Concavity in a coupling for the spin-1/2 XXZ model on two tetrahedra that share an edge

The bonds ⟨ij⟩ are 1–2, 1–3, 1–4, 2–3, 2–4, 3–4, 3–5, 3–6, 4–5, 4–6, 5–6. H = Σ J [Δ SᵢᶻSⱼᶻ − SᵢˣSⱼˣ − SᵢʸSⱼʸ], in the sector whose total Sᶻ is N below its maximum. Bound the lowest eigenvalue E(Δ) over the whole range given, and at its midpoint the ground-state mean O of dH/dΔ, which is Σ J SᵢᶻSⱼᶻ.
  (a) N = 2; J = 8 on 1–2, 3–4, 5–6 and 4 elsewhere; −3/2 ≤ Δ ≤ 1/2
  (b) N = 2; J = 4; −3/2 ≤ Δ ≤ 1/2
  (c) N = 2; J = 16 on 1–2, 5–6 and 4 elsewhere; −1/2 ≤ Δ ≤ 3/2
  (d) N = 2; J = 8 on 1–2, 5–6 and 4 elsewhere; 2 ≤ Δ ≤ 6

Bounds are rounded outwards (lower ones down, upper ones up). Percentages come from the rounded numbers as printed.

(a) No off-diagonal element is positive, so by Perron–Frobenius some ground state is nonnegative and has every symmetry. Up to the site permutations (1 5 2 6), (1 2) and (3 4), the amplitudes (with their weights) are ψ₁ on ↓↓↑↑↑↑ (2), ψ₂ on ↓↑↓↑↑↑ (8), ψ₃ on ↓↑↑↑↓↑ (4), ψ₄ on ↑↑↓↓↑↑ (1). The weight w counts the configurations that share an amplitude. H is symmetric for the squared norm Σ wψ², and ⟨H⟩ = Σ wψ(Hψ)/Σ wψ². On the amplitudes, H acts as
  (Hψ)₁ = 6Δψ₁ − 8ψ₂
  (Hψ)₂ = −2ψ₁ + (−8 − 2Δ)ψ₂ − 4ψ₃ − 2ψ₄
  (Hψ)₃ = −8ψ₂ + (−8 − 2Δ)ψ₃
  (Hψ)₄ = −16ψ₂ − 2Δψ₄

For any positive ψ, the lowest level is a weighted average of the entry-by-entry ratios Hψ/ψ, as the overlap of ψ with that nonnegative ground state shows. So the least ratio is a lower bound (Barta). Barta's bound at the two ends:
  at Δ = −3/2, ψ = (35, 21, 19, 20) gives Hψ = (−483, −291, −263, −276) and E ≥ −97/7 ≥ −13.86
  at Δ = 1/2, ψ = (17, 41, 45, 43) gives Hψ = (−277, −669, −733, −699) and E ≥ −669/41 ≥ −16.32
A minimum of linear functions is concave, so in between E lies above the chord through these bounds: E ≥ −15.705 − 1.23Δ.

The trial state (9, 13, 14, 13) gives
  E ≤ [−1872 − 21216 − 12096 − 2704 + (972 − 2704 − 1568 − 338)Δ]/(162 + 1352 + 784 + 169) = (−37888 − 3638Δ)/2467,
so −15.090 ≤ E(−1/2) ≤ −14.62. The midpoint's ground state is a trial state at both ends, so E(midpoint ± s) ≤ E(midpoint) ± sO. Thus (−16.32 + 14.62) ≤ O ≤ (−14.62 + 13.86), or −1.700 ≤ O ≤ −0.760. Numerically (uncertified) E(−1/2) ≈ −14.623 and O ≈ −1.474, so the range is 64% of |O|.

(b) Now
  (Hψ)₁ = 3Δψ₁ − 8ψ₂
  (Hψ)₂ = −2ψ₁ + (−4 − Δ)ψ₂ − 4ψ₃ − 2ψ₄
  (Hψ)₃ = −8ψ₂ + (−4 − Δ)ψ₃
  (Hψ)₄ = −16ψ₂ − 5Δψ₄

Barta's bound at the two ends:
  at Δ = −3/2, ψ = (45, 35, 34, 31) gives Hψ = (−965/2, −751/2, −365, −655/2) and E ≥ −365/34 ≥ −10.74
  at Δ = 1/2, ψ = (22, 38, 37, 60) gives Hψ = (−271, −483, −941/2, −758) and E ≥ −941/74 ≥ −12.72
The chord gives E ≥ −12.225 − 0.99Δ.

The trial state (9, 11, 11, 13) gives
  E ≤ [−1584 − 11616 − 5808 − 2288 + (486 − 968 − 484 − 845)Δ]/(162 + 968 + 484 + 169) = (−21296 − 1811Δ)/1783,
so −11.730 ≤ E(−1/2) ≤ −11.43. The ends then give (−12.72 + 11.43) ≤ O ≤ (−11.43 + 10.74), or −1.290 ≤ O ≤ −0.690. Numerically E(−1/2) ≈ −11.438 and O ≈ −1.006, so the range is 60% of |O|.

(c) Now
  (Hψ)₁ = 9Δψ₁ − 8ψ₂
  (Hψ)₂ = −2ψ₁ + (−10 − Δ)ψ₂ − 4ψ₃ − 2ψ₄
  (Hψ)₃ = −8ψ₂ + (−16 − 7Δ)ψ₃
  (Hψ)₄ = −16ψ₂ + Δψ₄

Barta's bound at the two ends:
  at Δ = −1/2, ψ = (20, 34, 48, 31) gives Hψ = (−362, −617, −872, −1119/2) and E ≥ −109/6 ≥ −18.17
  at Δ = 3/2, ψ = (3, 15, 58, 8) gives Hψ = (−159/2, −853/2, −1657, −228) and E ≥ −1657/58 ≥ −28.57
The chord gives E ≥ −20.77 − 5.2Δ.

The trial state (2, 6, 15, 4) gives
  E ≤ [−192 − 6336 − 17280 − 384 + (72 − 288 − 6300 + 16)Δ]/(8 + 288 + 900 + 16) = (−24192 − 6500Δ)/1212,
so −23.370 ≤ E(1/2) ≤ −22.64. The ends then give (−28.57 + 22.64) ≤ O ≤ (−22.64 + 18.17), or −5.930 ≤ O ≤ −4.470. Numerically E(1/2) ≈ −22.645 and O ≈ −5.419, so the range is 27% of |O|.

(d) Now
  (Hψ)₁ = 5Δψ₁ − 8ψ₂
  (Hψ)₂ = −2ψ₁ + (−6 − Δ)ψ₂ − 4ψ₃ − 2ψ₄
  (Hψ)₃ = −8ψ₂ + (−8 − 3Δ)ψ₃
  (Hψ)₄ = −16ψ₂ − 3Δψ₄

Barta's bound at the two ends:
  at Δ = 2, ψ = (9, 31, 56, 40) gives Hψ = (−158, −570, −1032, −736) and E ≥ −129/7 ≥ −18.43
  at Δ = 6, ψ = (3, 17, 55, 26) gives Hψ = (−46, −482, −1566, −740) and E ≥ −1566/55 ≥ −28.48
The chord gives E ≥ −13.405 − 2.5125Δ.

The trial state (1, 6, 15, 9) gives
  E ≤ [−96 − 5568 − 10080 − 864 + (10 − 288 − 2700 − 243)Δ]/(2 + 288 + 900 + 81) = (−16608 − 3221Δ)/1271,
so −23.455 ≤ E(4) ≤ −23.2. The ends then give (−28.48 + 23.2)/2 ≤ O ≤ (−23.2 + 18.43)/2, or −2.640 ≤ O ≤ −2.385. Numerically E(4) ≈ −23.206 and O ≈ −2.527, so the range is 10% of |O|.